The 2pσ level of BLi⁷⁺ at R = 1 bohr

An electron in ℝ³ has H = −½Δ − 5/r_A − 3/r_B in atomic units, with A and B fixed 1 apart. In ξ = r_A+r_B and η = r_B−r_A, 2pσ has axial angular momentum m = 0, no node in ξ and one node in η. We enclose the 2pσ eigenvalue E.

Bounds are rounded outwards (lower ones down, upper ones up). Gaps and percentages come from the printed numbers, unless stated otherwise.

At R = 0 the level is the 2p state of charge 8, at −8. 1sσ and 2pσ never cross, so at large R they end at −25/2 (n = 1 on A) and −9/2 (n = 1 on B), 2pσ with parabolic numbers n₁ = 0, n₂ = 0.

With E = −2p², 2r_Ar_B(H−E) splits into
X = −∂(ξ²−1)∂ + p²(ξ²−1) − 8ξ on ξ > 1 and Y = −∂(1−η²)∂ + p²(1−η²) − 2η on |η| < 1.
Let α be X's lowest eigenvalue, and β Y's second. Both grow with p, and they cancel at the p of 2pσ. So any p and λ with α ≥ λ ≥ −β prove E ≥ −2p², and the reverse inequalities prove the reverse.

For a lower bound take p = 2.17 and λ = −4.6, and put ν = 8/2p = 400/217 and x = 4.34(ξ−1). Expand in Laguerre functions, f = e^(−x/2) Σ cₖLₖ(x). X is the diagonal 8.68(k+1/2) − ν(ν−1) − 8, plus D†D with D = x d/dx + x/2 − 183/217. D†D is a sum of squares that link neighbouring k. Dropping the squares that reach k ≥ 2 can only lower X + 4.6. It leaves a diagonal tail ≥ 16.7 and this form, exact in the proof and rounded here:
−0.6145c₀² + 8.065c₁² + (0.8433c₀ + c₁)².
Gaussian elimination, here and below on the exact form, gives the pivots 0.0967 (c₀), 1.71 (c₁). Each negative one counts an eigenvalue under λ, and with no negative pivot, α ≥ −4.6.

On series Σ (2l+1)uₗPₗ(η) of Legendre polynomials, Y − 4.6 has the form Σ [(2l+1)(l²+l−6.6)uₗ² + 2(l+1)(uₗ−uₗ₊₁)² + 4.7089(l+1)(l+2)(uₗ−uₗ₊₂)²/(2l+3)]. Dropping the squares that reach l ≥ 5 leaves a tail ≥ 23.4 and this symmetric 5×5 band matrix:
l | diagonal | to l+1 | to l+2 | pivot
0 | −1.461 | −2 | −3.139 | −1.46
1 | −2.149 | −4 | −5.651 | 0.589
2 | 18.21 | −6 | −8.072 | 24.8
3 | 57.45 | −8 | – | 2.85
4 | 136.7 | – | – | 105
With one negative pivot, β ≥ 4.6 and E ≥ −2(2.17)² ≥ −9.418.

For an upper bound keep every square, but set the coefficients with k ≥ 2 or l ≥ 5 to zero, which can only raise α and β. At p = 2.16, λ = −4.61 and ν = 50/27, X + 4.61 gives
−0.6475c₀² + 7.992c₁² + (0.8519c₀ + c₁)² + (−0.1481c₁)²,
which is about −0.20 at (c₀, c₁) = (10, −1), so α < −4.61. Y − 4.61 gives Σ [(2l+1)(l²+l−6.61)uₗ² + 2(l+1)(uₗ−uₗ₊₁)² + 4.6656(l+1)(l+2)(uₗ−uₗ₊₂)²/(2l+3)]:
l | diagonal | to l+1 | to l+2 | pivot
0 | −1.500 | −2 | −3.110 | −1.50
1 | −2.231 | −4 | −5.599 | 0.436
2 | 18.06 | −6 | −7.998 | 24.5
3 | 67.70 | −8 | – | −4.87
4 | 159.2 | – | – | 175
With 2 negative pivots, β < 4.61 and E < −9.331.

Keeping N Laguerre and L Legendre terms, and tuning p, gives these bounds on E. The spreads are the distances between the two bounds on α, and on β, at the true p.
N | L | α spread | β spread | lower | upper | gap/(−E) | time
0 | 0 | – | – | −32.1 | none | – | 6 ms
2 | 3 | 0.0002 | 1 | −11.5 | −9.1 | 26% | 8 ms
2 | 5 | 0.0002 | 0.02 | −9.379 | −9.347 | 0.34% | 6 ms
2 | 7 | 0.0002 | 3×10⁻⁵ | −9.34895 | −9.34855 | 0.0043% | 6 ms
3 | 9 | 2×10⁻⁶ | 2×10⁻⁸ | −9.3486257 | −9.3486216 | 4.4×10⁻⁵% | 6 ms
4 | 9 | 7×10⁻⁸ | 2×10⁻⁸ | −9.34862271 | −9.34862255 | 1.7×10⁻⁶% | 7 ms
The first row, with no squares, solves 2p + 4/p − 16/p² = 8. With long cuts but one whole group of squares omitted, the bound is −18.3 without p²(1−η²) (96% too low), −16.0 without 2(1−η) (71% too low) and −10.27 without D†D (9.9% too low).

Uncertified, the eigenfunctions of X and Y for 2pσ have ⟨ξ⟩ = 1.278, ⟨ξ²⟩ = 1.709, ⟨η⟩ = −0.542 and ⟨η²⟩ = 0.533. So ⟨1/r_A⟩ = 2(1.278 − 0.542)/(1.709 − 0.533) = 1.25, ⟨1/r_B⟩ = 2(1.278 + 0.542)/(1.709 − 0.533) = 3.10. Their unrounded values give ⟨−½Δ⟩ = 6.21 and, by the virial theorem, dE/dR = 3.1.

Stretching BLi⁷⁺ in 2pσ, cuts that reach a gap of 0.01% before rounding give:
R | p | N | L | E
0.5 | 1.1 | 3 | 6 | [−10.157, −10.156]
1 | 2.2 | 2 | 6 | [−9.3492, −9.3485]
1.5 | 3.0 | 2 | 7 | [−7.9505, −7.9499]
2.5 | 4.5 | 2 | 8 | [−6.5234, −6.5228]
4 | 6.8 | 2 | 10 | [−5.7533, −5.7528]
8 | 13 | 2 | 14 | [−5.1253, −5.1251]
At R = 0.5 the level is below both its limits, so neither −8 nor −9/2 bounds it from below.